12 to 32 fermions held together by springs and Coulomb repulsion

N identical fermions move in the three-dimensional continuum at zero total momentum, with H = Σpᵢ²/2m + Σv(rᵢⱼ) over all pairs and v(r) = r² + 0.5/r. Units are ħ = m = 1. They have four spin states. Bound the bottom E of the spectrum when these hold 4 + 4 + 3 + 1, 13 + 9 + 2 + 1 or 10 + 10 + 6 + 6 particles.

Bounds are rounded outwards (lower ones down, upper ones up), with each boson energy in the summary rounded up. Gaps come from the printed numbers.

Pairs. At zero total momentum H is the sum over pairs of ap² + v with a = 2/N (Hall–Post), so an even pair is above that operator's lowest even level, and an odd pair above its lowest odd one. Even pairs outnumber odd ones by at most Σ(column − row) over the Young diagram whose columns are the spin populations.
Stars. H is also half the sum, over each choice of a central particle, of the others moving independently around it in ap² + v with a = 1/(N − 1) (Lévy-Leblond). They must fill its levels by Pauli's rule. Let Fₙ be the sum of the lowest n states; labels such as 1p count the levels within a partial wave. A spin state with n particles then contributes [(N − n)Fₙ + nFₙ₋₁]/2.
Upper bounds come from determinants of oscillator orbitals, the lowest being exp(−r²/2s), filled in the order x, y, z, xx, xy, xz, yy, …. With Q quanta, their internal kinetic energy is (Q + (3/2)(N − 1))/2s, and their potential energy is a sum of Talmi integrals Iₖ, the means of v in the densities r²ᵏ exp(−r²/2s). As v is convex in r², any tangent α + λr² lies below it, and that solvable problem bounds E from the same side (envelope theory).

N = 4 + 4 + 3 + 1. At a = 1/6 the even and odd levels are at least 2.010 and 2.605. The diagram gives −2, so at least 34 of the 66 pairs are odd, and E ≥ 32 × 2.010 + 34 × 2.605 ≥ 152.8. At a = 1/11 the lowest states are at or above 1.770 (1s) and 2.148 (1p ×3), so E ≥ 8 F₄ + 8.5 F₃ + 1.5 F₂ + 5.5 F₁ = 8 × 8.214 + 8.5 × 6.066 + 1.5 × 3.918 + 5.5 × 1.770 ≥ 132.8. The determinant has Q = 8 and ⟨H⟩ = 12.25/s + (107/4)I₀ + (61/2)I₁ + (35/4)I₂. At s = 0.243, I₀, I₁, … ≈ 1.5383, 1.7545, 2.1326, so ⟨H⟩ ≈ 50.41 + 113.32 and E ≤ 163.8. The tangent at r = 1.02 has α ≈ 0.7353 and λ ≈ 0.7644, so E ≥ 66α + 24.5√(24λ) ≥ 153.4.

N = 13 + 9 + 2 + 1. At a = 2/25 the even and odd levels are at least 1.730 and 2.072. The diagram gives −99, so on average at least 199.5 of the 300 pairs are odd, and E ≥ 100.5 × 1.730 + 199.5 × 2.072 ≥ 587.2. At a = 1/24 the lowest states are at or above 1.568 (1s), 1.765 (1p ×3), 2.054 (1d ×5), 2.308 (2s) and 2.384 (1f ×7), so E ≥ 6 F₁₃ + 6.5 F₁₂ + 8 F₉ + 4.5 F₈ + 11.5 F₂ + 13 F₁ = 6 × 26.593 + 6.5 × 24.209 + 8 × 17.133 + 4.5 × 15.079 + 11.5 × 3.333 + 13 × 1.568 ≥ 580.5. The determinant has Q = 38 and ⟨H⟩ = 37/s + (1931/32)I₀ + (5005/32)I₁ − (333/8)I₂ + (519/4)I₃ − (1183/32)I₄ + (1027/32)I₅. At s = 0.17, I₀, I₁, … ≈ 1.47758, 1.49505, 1.70604, 1.97232, 2.26317, 2.56743, so ⟨H⟩ ≈ 217.65 + 506.62 and E ≤ 724.3. The tangent at r = 1 has α ≈ 0.7500 and λ ≈ 0.7500, so E ≥ 300α + 74√(50λ) ≥ 678.1.

N = 10 + 10 + 6 + 6. At a = 1/16 the even and odd levels are at least 1.661 and 1.941. The diagram gives −80, so at least 288 of the 496 pairs are odd, and E ≥ 208 × 1.661 + 288 × 1.941 ≥ 904.4. At a = 1/31 the lowest states are at or above 1.519 (1s), 1.677 (1p ×3), 1.915 (1d ×5) and 2.167 (2s), so E ≥ 22 F₁₀ + 10 F₉ + 26 F₆ + 6 F₅ = 22 × 18.292 + 10 × 16.125 + 26 × 10.380 + 6 × 8.465 ≥ 884.3. The determinant has Q = 44 and ⟨H⟩ = 45.25/s + (3971/32)I₀ + (1697/8)I₁ + (401/16)I₂ + (777/8)I₃ + (1203/32)I₄. At s = 0.158, I₀, I₁, … ≈ 1.478, 1.459, 1.641, 1.881, 2.146, so ⟨H⟩ ≈ 286.4 + 797.4 and E ≤ 1083.8. The tangent at r = 0.935 has α ≈ 0.8021 and λ ≈ 0.6942, so E ≥ 496α + 90.5√(64λ) ≥ 1001.0.

Summary. The first bound puts every pair in the even level. The gap is between the best lower bound and the upper one, relative to the trial state's kinetic energy.
N | no Pauli rule | parity | stars | envelope | upper bound | gap
4 + 4 + 3 + 1 | 132.6 | 152.8 | 132.8 | 153.4 | 163.8 | 21% (envelope)
13 + 9 + 2 + 1 | 519.0 | 587.2 | 580.5 | 678.1 | 724.3 | 21% (envelope)
10 + 10 + 6 + 6 | 823.8 | 904.4 | 884.3 | 1001.0 | 1083.8 | 29% (envelope)
Subtracting the energy of a Gaussian state of as many bosons proves that antisymmetry costs at least 153.4 − 134.7 = 18.7 for N = 12, 678.1 − 534.8 = 143.3 for N = 25 and 1001.0 − 854.9 = 146.1 for N = 32.